Exactly solvable pieces for the spin-1 Heisenberg model on the kagome lattice with fully connected hexagons, J = (1, 1, 1)

Spins 1 sit on the infinite kagome lattice with fully connected hexagons. Its 2D cell has three sites (A1 to A3), and A2(0,−1) is A2 shifted by (0,−1) cells. Each cell's 15 bonds form three symmetry classes:
class 1, J₁ = 1: A1–A2, A1–A2(0,−1), A1–A3, A1–A3(1,−1), A2–A3, A2–A3(1,0) (making a connected net)
class 2, J₂ = 1: A1–A2(−1,0), A1–A2(1,−1), A1–A3(1,0), A1–A3(0,−1), A2–A3(0,1), A2–A3(1,−1) (second neighbours, making separate nets)
class 3, J₃ = 1: A1–A1(1,0), A2–A2(1,−1), A3–A3(0,1) (diameters of the hexagons, making chains)
H = Σ J Sᵢ·Sⱼ counts each bond once, with ħ = 1. Bound the ground-state energy per site, e.

Decimal bounds are rounded outwards (lower ones down, upper ones up). Gaps and percentages come from the printed numbers.

Let cₖ be the mean of ⟨S·S⟩ over class k. The classes have 2, 2 and 1 bonds per site, so e = 2c₁ + 2c₂ + c₃. An operator inequality on a small piece, averaged over its symmetry copies, constrains c₁, c₂ and c₃ in any state. Minimizing e under such constraints gives a lower bound. A piece's sites are numbered as listed, and a sum of spins shares its letter with its quantum number.

Single bonds allow −2 ≤ c₁, c₂, c₃ ≤ 1, so e ≥ −10, with the optimum c = (−2, −2, −2).

Stars.
(a) On the ten-arm star {A1, A2, A3, A1(1,0), A1(−1,0), A2(−1,0), A2(0,−1), A3(1,0), A3(0,−1), A2(1,−1), A3(1,−1)}, K = S₂+…+S₁₁ and T = S₁+K give S₁·K = (1/2)T(T+1) − (1/2)K(K+1) − 1, with minimum −11 at (K, T) = (10, 9) (next −10 at (9, 8), then −9 at (8, 7)). Its bonds 1–2, 1–3, 1–7, 1–11 (class 1), 1–6, 1–8, 1–9, 1–10 (class 2) and 1–4, 1–5 (class 3) give 4c₁ + 4c₂ + 2c₃ ≥ −11, which the last optimum's −20 violates.
By (a), e = (1/2)(4c₁ + 4c₂ + 2c₃) ≥ −11/2, now at c = (−1, −5/4, −1).

Simplices.
(b) On the 6-site simplex {A1, A3, A1(−1,0), A2(−1,0), A2(0,−1), A3(0,−1)}, T = S₁+…+S₆ gives (the sum of all pairs' products among S₁, S₂, S₃, S₄, S₅, S₆) = (1/2)T(T+1) − 6, with minimum −6 at T = 0 (next −5 at 1, then −3 at 2). Its six class-1, six class-2 and three class-3 bonds give 6c₁ + 6c₂ + 3c₃ ≥ −6, which the last optimum's −33/2 violates.
By (b), e = (1/3)(6c₁ + 6c₂ + 3c₃) ≥ −2, now at c = (−1, −1/2, 1).

Complete multipartite pieces.
(c) On the complete multipartite graph of 1 + 1 + 2 + 2 sites {A2, A2(1,−1), A1, A3(1,0), A1(1,0), A3(1,−1)}, K = S₃+S₄, L = S₅+S₆ and T = S₁+S₂+K+L give S₁·S₂ + S₁·K + S₁·L + S₂·K + S₂·L + K·L = (1/2)T(T+1) − (1/2)L(L+1) − (1/2)K(K+1) − 2, with minimum −8 at (K, L, T) = (2, 2, 0) (next −7 at (2, 2, 1)). Its six class-1, four class-2 and three class-3 bonds give 6c₁ + 4c₂ + 3c₃ ≥ −8, which the last optimum's −5 satisfies.
They gain nothing, as c = (−1, −1/2, 1) still satisfies all 19 inequalities kept for these pieces. The others aren't listed here.

Pieces with weighted inner bonds gain nothing, as c = (−3/5, −23/30, 11/15) has the same energy and satisfies the earlier ones and all 731 inequalities kept for these pieces, which aren't listed here.

Trial states give upper bounds.
Point the spins in a plane, with A1 at 0°, A2 at 90°, A3 at 180°, and turn them by 0° and 270° per cell along the two axes. Then c₁ = (2/3)cos 90° + (1/3)cos 180°, c₂ = (1/6)cos 0° + (1/3)cos 90° + (1/2)cos 180° and c₃ = (1/3)cos 0° + (2/3)cos 90°, so e ≤ −1.
Or isolate the braced square {A2, A3, A1, A1(0,1)} and the bond {A2(0,1), A3(0,1)}, repeated by (1,0) and (1,−2). Rotation-averaged ground states make all other bonds vanish. On {A2, A3, A1, A1(0,1)}, K = S₃+S₄ and T = S₁+S₂+K give S₁·S₂ + S₁·K + S₂·K = (1/2)T(T+1) − (1/2)K(K+1) − 2, with minimum −5 at (K, T) = (2, 0). So e ≤ (−5 − 2)/6 = −7/6 < −1.1666.

Each row keeps the pieces above it, except in the last column. Gaps run from the exact fractions above to the −7/6 of the product of pieces, relative to its magnitude.
pieces added | inequalities kept for these pieces (the strongest for each left side) | e ≥ | gap | e ≥ from these and single bonds
single bonds | 6 | −10.0000 | 757% | −10.0000
stars | 21 | −5.5000 | 371% | −5.5000
simplices | 7 | −2.0000 | 71% | −2.0000
complete multipartite pieces | 19 | −2.0000 | 71% | −4.0000
pieces with weighted inner bonds | 731 | −2.0000 | 71% | −2.0000
The last column also rests on:
  14c₁ + 14c₂ + 7c₃ ≥ −14, from weights 3 (3–4, 3–5, 3–6, 4–5, 4–6, 5–6), 2 (1–3, 1–4, 1–5, 1–6, 2–3, 2–4, 2–5, 2–6) and 1 (1–2) on the 6-site simplex {A1, A2, A1(1,0), A3(1,0), A2(1,−1), A3(1,−1)}
  for complete multipartite pieces, e = (2/3)c₂ + (1/3)(6c₁ + 4c₂ + 3c₃) ≥ −4/3 − 8/3 = −4
  for pieces with weighted inner bonds, e = (1/7)(14c₁ + 14c₂ + 7c₃) ≥ −2
Of the inequalities kept in all rows together, 774 aren't printed above, as no bound in the table needs them.

So −2.0000 ≤ e ≤ −1.1666.

Varying J₂ alone also uses:
  5c₁ + 4c₃ ≥ −9, from weights 2 (1–2, 1–3, 1–4, 1–5) and 1 (4–5) on the 5-site piece {A1, A1(1,0), A1(−1,0), A2, A3}
  10c₂ ≥ −8, from weights 2 (1–2, 1–3, 1–4, 1–5) and 1 (2–3, 4–5) on the bow tie {A1, A2(−1,0), A3(0,−1), A3(1,0), A2(1,−1)}
  3c₁ + 3c₂ + 5c₃ ≥ −8, from weights 2 (1–2, 1–3, 1–4, 1–5) and 1 (3–4, 3–5, 4–5) on the 5-site piece {A1, A1(−1,0), A2, A1(1,0), A2(1,−1)}
  10c₁ + 4c₃ ≥ −12, from weights 2 (1–2, 1–3, 1–4, 1–5, 1–6, 1–7) and 1 (4–5, 6–7) on the 7-site piece {A1, A1(1,0), A1(−1,0), A2, A3, A2(0,−1), A3(1,−1)}
  47c₁ + 32c₂ + 16c₃ ≥ −41, from weights 11 (1–2), 6 (1–3, 1–4, 1–5, 1–6, 1–7, 2–3, 2–4, 2–5, 2–6, 2–7) and 4 (4–5, 4–6, 4–7, 5–6, 5–7, 6–7) on the 7-site piece {A1, A2, A3, A1(1,0), A3(1,0), A2(1,−1), A3(1,−1)}
The bound is then a broken line:
J₂ | optimal c | e ≥
0 to 3/38 | (−3/5, 13/30, −3/2) | −27/10 + (13/15)J₂
3/38 to 269/374 | (−203/325, 231/650, −187/130) | −1747/650 + (231/325)J₂
269/374 to 1 | (−3/5, 11/35, −10/7) | −92/35 + (22/35)J₂
1 to 2 | (1/10, −4/5, −3/5) | −2/5 − (8/5)J₂